Lower bounds from spin-reflection positivity for a C₁₂H₁₂ hydrocarbon with one hexagon in the Pariser–Parr–Pople model

The molecule is C₁₂H₁₂, with the SMILES C=CC=C1C=CC=C(C=C)C1=C. Its 12 carbons, numbered in that order, have one π orbital each, and the 12 bonds are 1–2–…–10, 11–12, 4–11 and 8–11. The Hamiltonian is H = −t Σ hᵢⱼ + U Σ nᵢ↑nᵢ↓ + Σ Vᵢⱼ(nᵢ − 1)(nⱼ − 1), where hᵢⱼ = Σσ (c†ᵢσ cⱼσ + h.c.) hops along a bond. Here t = 2.4 eV and U = 11.13 eV. The geometry is idealized as flat, with bonds of 1.4 Å, regular rings, radial bonds from the rings and 120° angles in the chains; 1–2–3–4, 2–3–4–11 and 11–8–9–10 are trans. The last sum has each pair of atoms once. At r Å apart, Vᵢⱼ is the Mataga–Nishimoto form U/(1 + Ur/14.4) rounded to 0.01 eV, which at the shortest distances gives 5.35 eV at 1.40 Å, 3.87 eV at 2.425 Å and 3.52 eV at 2.80 Å.

E(M) is the lowest energy of this finite lattice model with 12 π electrons and Sᶻ = M, that is, with total spin at least M. We certify these energies and the spin gap.

Bounds are rounded outwards (lower ones down, upper ones up), unless marked ≈. Differences and percentages come from the printed numbers, and errors marked < are rounded up.

Atoms 1, 3, 5, 7, 9 and 11 form one sublattice, against six in the other, and we start from half the difference, M = 0. Exchange particles and holes for the down spins, with a sign on one sublattice. A state becomes a 924×924 matrix W, indexed by the occupations a of six up electrons and b of six down holes. H acts as L(W) = TW + WT + D∘W, where T is the spinless hopping, ∘ multiplies entries, and D(a, b) = ½Σᵢⱼ Vᵢⱼ(aᵢ − bᵢ)(aⱼ − bⱼ) with Vᵢᵢ = 11.13 eV. Moving one electron from atom 1 to 2 costs D = 11.13 − 5.35 = 5.78 eV. The matrix V has no eigenvalue below 4.45 eV, so the cross term −a·Vb is minus a Gram matrix.

Replacing a Hermitian W by |W| can't raise that term and changes no other, so some lowest state has W₀ ⪰ 0 (Lieb). If W ≻ 0 and L(W) ⪰ eW, then E(0) tr(W₀W) = tr(W₀L(W)) ≥ e tr(W₀W). This matrix form of Barta's bound needs only 924×924 factorizations for 853,776 amplitudes. The Hückel levels are ±5.540, ±4.048, ±3.203, ±2.850, ±1.845 and ±0.506 eV. W = 1 has L(W) = 2T, so the lowest six give e ≈ 2×(−17.992) = −35.984 eV. The best determinant found gives −19.26879 eV and a converged Lanczos vector −21.68403 eV. Errors below are measured from the latter, as shares of the correlation energy between the two, 2.41524 eV.

The matrix exp(−βT) is a projected spin-density-wave state, and multiplying its entries by exp(−gD), a Jastrow factor, keeps it positive (β and g are in 1/eV). With tr W² = 1 and δ = 10⁻⁷ added to the diagonal, the largest e and the Rayleigh quotient bracket E(0) (a dash is below −100):

β | g = 0 | g = 0.02 | g = 0.05 | g = 0.07 | g = 0.1
0.15 | [−26.1, −15.6] | [−26.8, −14.7] | [−27.8, −13.2] | [−28.4, −12.2] | [−29.3, −10.6]
0.3 | [−77, −19.7] | [−30.0, −19.6] | [−24.0, −19.0] | [−24.7, −18.3] | [−25.8, −16.9]
0.4 | [–, −19.9] | [−64, −20.4] | [−23.4, −20.4] | [−23.4, −20.0] | [−24.5, −19.0]
0.7 | [–, −19.0] | [–, −20.1] | [−44, −21.15] | [−28.6, −21.38] | [−25.8, −21.09]
1.5 | [–, −17.9] | [–, −19.2] | [−75, −20.6] | [−59, −21.12] | [−45, −21.23]
3 | [–, −17.5] | [–, −18.9] | [–, −20.3] | [–, −20.83] | [–, −21.01]

The best lower bound here, at β = 0.4 and g = 0.05, errs by 71%, and the best upper bound, at β = 0.7 and g = 0.07, by 13%. Lanczos vectors grown from W = 1 needn't be positive, so δ is tuned for their lower bounds.

steps | least eigenvalue of W | δ | E(0) ≥ | error | E(0) ≤ | error
4 | −0.03 | 0.1 | −28.43 | 279% | −17.426 | 176%
8 | −0.009 | 0.1 | −24.65 | 123% | −21.153 | 22%
12 | −0.008 | 0.1 | −27.43 | 238% | −21.624 | 2.5%
16 | −6×10⁻⁴ | 0.01 | −24.75 | 127% | −21.6788 | 0.22%
24 | −4×10⁻⁵ | 3×10⁻⁴ | −22.92 | 51% | −21.68398 | 0.0021%
32 | −5×10⁻⁶ | 3×10⁻⁵ | −21.85 | 6.9% | −21.68403 | <0.0005%

After 93 Lanczos steps, W's eigenvalues begin 0.766, 0.397, 0.223, 0.182 and 0.164. With δ = 10⁻⁹ it proves −21.68404 ≤ E(0) ≤ −21.68403 eV, in 11 s. Other sectors go the same way.

M | size of W | free electrons | E(M) ≥ | E(M) ≤ | E(M) − E(M − 1)
0 | 924 | −35.984 | −21.6841 | −21.6840 | –
1 | 792 | −34.972 | −21.1189 | −21.1188 | [0.5651, 0.5653]
2 | 495 | −31.282 | −18.7774 | −18.7773 | [2.3414, 2.3416]
3 | 220 | −25.582 | −15.2931 | −15.2929 | [3.4842, 3.4845]
4 | 66 | −19.176 | −11.3990 | −11.3989 | [3.8939, 3.8942]
5 | 12 | −11.080 | −6.4823 | −6.4822 | [4.9166, 4.9168]
6 | 1 | 0.000 | 0.0000 | 0.0000 | [6.4822, 6.4823]

So the ground state is a singlet, and the lowest state of higher spin is 0.5651 to 0.5653 eV above it, against 1.012 eV for free electrons.